Shooting with a truncated series for a quadratic-plus-quartic potential in three dimensions

(a) A particle in three dimensions has H = −∇² + V with V = r⁴/10 + r²/4 (ħ²/2m = 1). E₀ is its lowest energy with angular momentum ℓ = 1. Enclose E₀ with a few terms of a Taylor series.
(b) As in (a), with V = r⁴/10 + 2r².

(a) Writing ψ = rYf(r), with Y a spherical harmonic, makes f a radial function in 5 dimensions, with ∇²f = f″ + 4f′/r and weight r⁴.

Solve (H − E)Pφ = 0 by a series P = Σcₙrⁿ with c₀ = 1, and cut it off, leaving (H − E)Pφ = Rφ. If P > 0 and R ≥ 0, Barta's inequality gives E₀ ≥ E. If R ≤ 0 up to a first zero of P, then Pφ cut off there is a trial state, and E₀ ≤ E.

With E = 7/2 and φ = e^(−r²/2), n(n + 3)cₙ = (2n − 5/2)cₙ₋₂ − (3/4)cₙ₋₄ + (1/10)cₙ₋₆. So c₂ = (3/2)/10 = 3/20 and c₄ = (33/40 − 3/4)/28 = 3/1120. Stopping there,
  P = 3r⁴/1120 + 3r²/20 + 1 > 0
  R = 3r⁸/11200 + 291r⁶/22400 + 29r⁴/2240 ≥ 0
so E₀ ≥ 7/2 = 3.5.

With E = 17/4 and φ = e^(−r²/2), n(n + 3)cₙ = (2n − 13/4)cₙ₋₂ − (3/4)cₙ₋₄ + (1/10)cₙ₋₆. So c₂ = (3/4)/10 = 3/40 and c₄ = (57/160 − 3/4)/28 = −9/640. Stopping there,
  P(4) = 1 + 6/5 − 18/5 < 0
  −R = 9r⁸/6400 − 231r⁶/12800 + 203r⁴/2560 = (9/6400)r⁴(r² − 77/12)² + 2191r⁴/102400 ≥ 0 up to r = 4
so E₀ ≤ 17/4 = 4.25.

So 3.50 ≤ E₀ ≤ 4.25, a gap of 19% of the height above the bottom of the well. Numerically (uncertified) E₀ ≈ 3.980. On the same scale the lower bound misses it by 12%, and the upper by 6.8%.

(b) With E = 37/5 and φ = e^(−r²), n(n + 3)cₙ = (4n − 27/5)cₙ₋₂ − 2cₙ₋₄ + (1/10)cₙ₋₆. So c₂ = (13/5)/10 = 13/50 and c₄ = (689/250 − 2)/28 = 27/1000. Stopping there,
  P = 27r⁴/1000 + 13r²/50 + 1 > 0
  R = 27r⁸/10000 − 7r⁶/250 + 411r⁴/5000 = (27/10000)r⁴(r² − 140/27)² + 1297r⁴/135000 ≥ 0
so E₀ ≥ 37/5 = 7.4.

With E = 15/2 and φ = e^(−3r²/4), n(n + 3)cₙ = (3n − 6)cₙ₋₂ − (1/4)cₙ₋₄ + (1/10)cₙ₋₆. So c₂ = 0/10 = 0 and c₄ = (−1/4)/28 = −1/112. Stopping there,
  P(4) = 1 − 16/7 < 0
  −R = r⁸/1120 − r⁶/448 + r⁴/140 = (1/1120)r⁴(r² − 5/4)² + 103r⁴/17920 ≥ 0 up to r = 4
so E₀ ≤ 15/2 = 7.5.

So 7.400 ≤ E₀ ≤ 7.500, a gap of 1.3% of the height above the bottom of the well. Numerically (uncertified) E₀ ≈ 7.4625. On the same scale the lower bound misses it by 0.84%, and the upper by 0.50%.